Delsarte–Yudin bounds for 45 particles on the sphere S³ with the Riesz repulsion 1/r⁵

N = 45 classical particles lie on the unit sphere in ℝ⁴, and r is the chord between two. The energy E sums 1/r⁵ over all 990 pairs, and E₀ is its minimum.

Bounds are rounded outwards (lower ones down, upper ones up). Gaps come from the printed bounds, and shares of the gap are rounded so that they add up.

With t = x·y = 1 − r²/2, a pair has f(t) = 1/(2 − 2t)^(5/2). The zonal polynomials of S³ are P₁ = t, P₂ = (4t² − 1)/3, P₃ = 2t³ − t, P₄ = (16t⁴ − 12t² + 1)/5, P₅ = (16t⁵ − 16t³ + 3t)/3, P₆ = (64t⁶ − 80t⁴ + 24t² − 1)/7, P₇ = 16t⁷ − 24t⁵ + 10t³ − t, … By the addition theorem, each structure factor S_k = 1 + (2/45) Σ_pairs P_k(t) is a sum of squares. For h = Σ c_k P_k,
E = 1012.5 c₀ − 22.5 h(1) + Σ_pairs (f − h) + 22.5 Σ_(k≥1) c_k S_k,
so E₀ ≥ 1012.5 c₀ − 22.5 h(1) if h ≤ f and c₁, c₂, … ≥ 0.

Where should h touch f? The uniform moments are ⟨t^j⟩ = 0, 1/4, 0, 1/8, 0, 5/64, 0, 7/128, … If S₁ to S_m vanished, a particle's 44 partners would have Σ t^j = 45⟨t^j⟩ − 1 = −1, 41/4, −1, 37/8, −1, 161/64, −1, 187/128, … up to j = m. Rule m, the Gauss or Radau quadrature for these sums, puts w partners at each root t of a polynomial. As f's derivatives are nonnegative, its Hermite interpolant there is an h ≤ f. Each has c_k ≥ 0, and proves E₀ ≥ 22.5 Σ w f. The last column is the rule's own 1 + Σ w P_(m+1)(t), which no real configuration can make negative. All entries are calculated from the unrounded t and w.
m | polynomial | t (w) | f(t) | lower bound | S_(m+1)
1 | 44t + 1 | −0.023 (44) | 0.1671 | 165 | −14
2 | (t + 1)(172t − 37) | −1 (8.61), 0.215 (35.39) | 0.03125, 0.3239 | 263 | −15
3 | 160t² + 12t − 37 | −0.520 (21.33), 0.445 (22.67) | 0.06208, 0.7698 | 422 | −7.0
4 | (t + 1)(222t² − 50t − 37) | −1 (2.97), −0.311 (23.65), 0.536 (17.38) | 0.03125, 0.08985, 1.206 | 521 | −6.8
5 | 62t³ + 12t² − 27t − 2 | −0.730 (10.05), −0.073 (21.03), 0.609 (12.91) | 0.04492, 0.1484, 1.847 | 617.0 | −3.1
6 | (t + 1)(80t³ − 6t² − 30t + 1) | −1 (1.23), −0.593 (12.71), 0.033 (18.81), 0.635 (11.25) | 0.03125, 0.05520, 0.1924, 2.193 | 653.0 | −1.4
7 | 48t⁴ + 32t³ − 24t² − 12t + 1 | −0.882 (3.34), −1/2 (12.5), 0.074 (17.38), 0.641 (10.78) | 0.03639, 0.06415, 0.2140, 2.297 | 661.4 | 3.3
At m = 8, the rule has a root outside (−1, 1). Rule 7 has S₉ = 5.0, S₁₀ = −2.0, S₁₁ = −0.93, S₁₂ = 1.8, S₁₃ = 0.57.

For an explicit h of degree 7, round the nodes to −0.9, −0.9, −0.5, −0.5, 0.05, 0.05, 0.65, 0.65 (doubled where h is tangent). Calculated unrounded and shown to 4 decimals, f's divided differences are
order 0: 0.0355, 0.0355, 0.0642, 0.0642, 0.201, 0.201, 2.4392, 2.4392
order 1: 0.0467, 0.0716, 0.1069, 0.2488, 0.5288, 3.7305, 17.4232
order 2: 0.062, 0.0884, 0.2579, 0.5093, 5.336, 22.8212
order 3: 0.0659, 0.1784, 0.4571, 4.1972, 29.1419
order 4: 0.1185, 0.2933, 3.2523, 21.691
order 5: 0.1841, 1.909, 16.0337
order 6: 1.1129, 9.1127
order 7: 5.1612
h = 0.0355 + 0.0467(t + 0.9) + 0.062(t + 0.9)² + 0.0659(t + 0.9)²(t + 0.5) + 0.1185(t + 0.9)²(t + 0.5)² + 0.1841(t + 0.9)²(t + 0.5)²(t − 0.05) + 1.1129(t + 0.9)²(t + 0.5)²(t − 0.05)² + 5.1612(t + 0.9)²(t + 0.5)²(t − 0.05)²(t − 0.65)
= 0.1755 + 0.4869t + 0.4822t² − 0.8694t³ − 0.102t⁴ + 7.4597t⁵ + 11.6933t⁶ + 5.1612t⁷
= 1.1968 + 3.5124 P₁ + 5.2374 P₂ + 5.5532 P₃ + 4.5358 P₄ + 2.8503 P₅ + 1.279 P₆ + 0.3226 P₇.
Here f − h = (t + 0.9)²(t + 0.5)²(t − 0.05)²(t − 0.65)² f⁽⁸⁾(ξ)/40320 ≥ 0, h(1) = 24.4875 and E₀ ≥ 660.

Rule 7 violates S₁₀ ≥ 0. Linear programs go further, with h ≤ f proved in interval arithmetic.
degree | k > 7 held at S_k ≈ 0 | nearest shells t (w) with w ≥ 0.01, uncertified | lower bound | next S_k ≤ −0.002 (k ≤ 24) | seconds
10 | 10 | −0.468 (11.63), 0.08 (17.03), 0.642 (10.73) | 662.0 | S₁₁ = −2.7 | 0.09
11 | 10, 11 | −0.281 (7.1), 0.105 (15.24), 0.644 (10.59) | 663.6 | S₁₂ = −1.3 | 0.1
12 | 10, 11, 12 | −0.171 (7.41), 0.127 (13.25), 0.645 (10.51) | 664.4 | S₁₃ = −0.15 | 0.07
13 | 10, 11, 12, 13 | −0.162 (7.48), 0.129 (13.04), 0.645 (10.5) | 664.5 | S₁₉ = −0.039 | 0.09
24 | 10, 11, 12, 13, 19, 20, 24 | −0.16 (7.45), 0.13 (13.01), 0.645 (10.5) | 664.5 | – | 0.2

The best of 1000 numerical descents has, numerically, 4 kinds of site (20 + 10 + 10 + 5), with t from −1 to 0.711. Its verified energy gives 664.5 ≤ E₀ ≤ 678.0. Relative to the upper bound, the gap is 76% at degree 1, 61% at 2, 38% at 3, 23% at 4, 9.0% at 5, 3.7% at 6, 2.4% at 7, 2.4% at 10, 2.1% at 11, 2.0% at 12, 2.0% at 13 and 2.0% at 24.

Of the remaining gap of 13.5, Σ (f − h) supplies 59.6% (all shares are uncertified, and from unrounded values). Here the trial's pairs are assigned to the relaxed optimum's nearest shell in t:
r | partners, relaxed | partners, trial | share of gap
0.843 | 10.5 | 11.11 | 51.2%
1.319 | 13.0 | 12.89 | 7.9%
1.523 | 7.45 | 6.67 | 0.1%
1.716 | 0.51 | 4 | under 0.1%
1.774 | 9.84 | 7.56 | 0.4%
1.925 | 1.99 | 0.89 | under 0.1%
1.992 | 0.69 | 0.44 | under 0.1%
2.000 | 0.012 | 0.44 | under 0.1%
The S_k supply 40.4%, with 12.3% from those that the next table leaves out. Forbidding P_k at degree 24 adds the last column to the relative gap. A 0 means zero within the solvers' tolerance.
k | c_k | relaxed S_k | trial S_k | share of gap | loss
1 | 3.50 | 0 | 0 | 0% | 90%
2 | 5.18 | 0 | 0 | 0% | 69%
3 | 5.46 | 0 | 0.0060 | 5.6% | 52%
5 | 2.85 | 0 | 0.0013 | 0.6% | 19%
6 | 1.33 | 0 | 0.0058 | 1.3% | 5.7%
7 | 0.361 | 0 | 0.23 | 14.1% | 0.98%
8 | 0 | 4.2 | 4.5 | 0% | 0
9 | 0 | 2.6 | 1.1 | 0% | 0
10 | 0.0741 | 0 | 0.52 | 6.5% | 0.24%

No slack term can exceed the gap, so a ground state has every r ≥ 0.52 (by interval bounds on the last f − h; the trial's least is 0.761) and S₁ ≤ 13.5/(22.5c₁) ≤ 0.18, or |Σx| ≤ 2.9.